Stability against breakup of a biexciton with hole masses 3 and 1.5 and electron mass 1 in a plane

Four point charges move in a continuous plane, with H = Σ pᵢ²/2mᵢ + Σᵢ<ⱼ qᵢqⱼ/rᵢⱼ and ħ = 1. Particles 1 to 4 have charges +1, +1, −1, −1 and masses 3, 1.5, 1, 1. E is the bottom of the spectrum, at zero total momentum, with identical particles symmetric in space. Labels such as 13 name groups of particles. Is there a bound state, and by how much?

All bounds are rounded outwards (lower ones down, upper ones up), with T and the required −V rounded up. Percentages come from the printed numbers and, except the first trial function's, are rounded down.

By the HVZ theorem the continuum starts at the lowest breakup into two fragments. A trial energy proves binding only against lower bounds on those. A fragment with no attraction counts as 0, and a pair with attraction −g/r and ν = 1/mᵢ + 1/mⱼ has −2g²/ν. Triples are bounded below by a verified local energy (Barta) or by their pairs. Upper bounds come from Gaussians or from their own breakups. Rounded outwards:
13, 14: g = 1, ν = 4/3, energy −1.5
23, 24: g = 1, ν = 5/3, energy −1.2
123, 124: [−1.58864, −1.57357], at least 4.9% below its pair 13
134: [−1.68758, −1.67063], at least 11% below its pair 13
234: [−1.35096, −1.33978], at least 11% below its pair 23

The breakups, up to symmetry, are:
fragments | their charges | energy
13 + 24 | 0, 0 | −2.7
134 + 2 | −1, +1 | [−1.68758, −1.67063]
123 + 4 | +1, −1 | [−1.58864, −1.57357]
234 + 1 | −1, +1 | [−1.35096, −1.33978]
12 + 34 | +2, −2 | 0
The lowest is 13 + 24.

A first trial function is exp(−Σ aᵢⱼrᵢⱼ²), with a₁₃ = a₁₄ = 0.39, a₂₃ = a₂₄ = 0.23 and the rest zero. Its kinetic energy is Σaν ≈ (2 × 0.39 × 4/3 + 2 × 0.23 × 5/3) ≈ 1.807. Each ⟨1/r⟩ is √(2π/Ω), where Ω is the pair's resistance in a network of conductances aᵢⱼ: Ω₁₂ = 3.456, Ω₁₃ = Ω₁₄ = 2.089, Ω₂₃ = Ω₂₄ = 2.980, Ω₃₄ = 3.226. The potential energy is 1.348 − 2 × 1.734 − 2 × 1.452 + 1.396 ≈ −3.628. The total, about −1.821, is 33% short of −2.70000.

Sums of such Gaussians, symmetrized and with every aᵢⱼ locally optimized as a random search adds terms, under a growing cap on their widths, give in ball arithmetic the upper bounds U. Margins are relative, and rounded down.
Gaussians | U | margin below −2.70000 | seconds
1 | −2.182 | −19.2% | 0.05
3 | −2.683 | −0.630% | 0.1
8 | −2.906 | 7.62% | 0.4
20 | −2.96751 | 9.90% | 1.3
60 | −2.98088 | 10.4% | 4.0
200 | −2.98204 | 10.4% | 15

U first passes −2.70000 with eight Gaussians. The system is bound, by at least 0.282. A separate splitting of H into triples gives E ≥ −3.5591, so the binding energy is at most 0.860.

In the last trial state (⟨1/r⟩ is rounded so as to raise the energy, and ⟨r⟩ is uncertified):
pairs | qᵢqⱼ | ⟨1/r⟩ | ⟨r⟩ | ⟨r⟩ of the pair alone
12 | +1 | 1.1886 | 1.25 | –
13, 14 | −1 | 2.2690 | 0.942 | 0.667
23, 24 | −1 | 1.8964 | 1.06 | 0.833
34 | +1 | 1.1784 | 1.34 | –
Its potential energy is thus V ≤ −5.9638, and its kinetic energy is found to be T ≤ 1.3181/m₁ + 0.84107/m₂ + 0.99100/m₃ + 0.99100/m₄. For other masses the same state, best dilated, gives E ≤ −V²/(4T). That proves binding if it's below each breakup whose fragments don't have opposite charges, since a 1/r tail binds any that do. For example:
change | T | E ≤ | those breakups ≥ | verdict
m₁ × 0.8 | 3.0920 | −2.8757 | −2.6118 (13 + 24) | bound
m₁ × 1.25 | 2.8943 | −3.0721 | −2.7790 (13 + 24) | bound
m₂ × 0.8 | 3.1223 | −2.8478 | −2.5910 (13 + 24) | bound
m₂ × 1.25 | 2.8700 | −3.0981 | −2.8044 (13 + 24) | bound
m₃ × 0.8 | 3.2299 | −2.7529 | −2.5435 (14 + 23) | bound
m₃ × 1.25 | 2.7839 | −3.1939 | −2.9648 (13 + 24) | bound
m₃ and m₄ × 0.8 | 3.4776 | −2.5568 | −2.3067 (13 + 24) | bound
m₃ and m₄ × 1.25 | 2.5857 | −3.4388 | −3.1284 (13 + 24) | bound
At the original masses it's enough that −V ≥ 5.6751 > √(4 × 2.9821 × 2.70000). The repulsions add up to at most 2.367 and can only raise thresholds, so they could all be 12% stronger.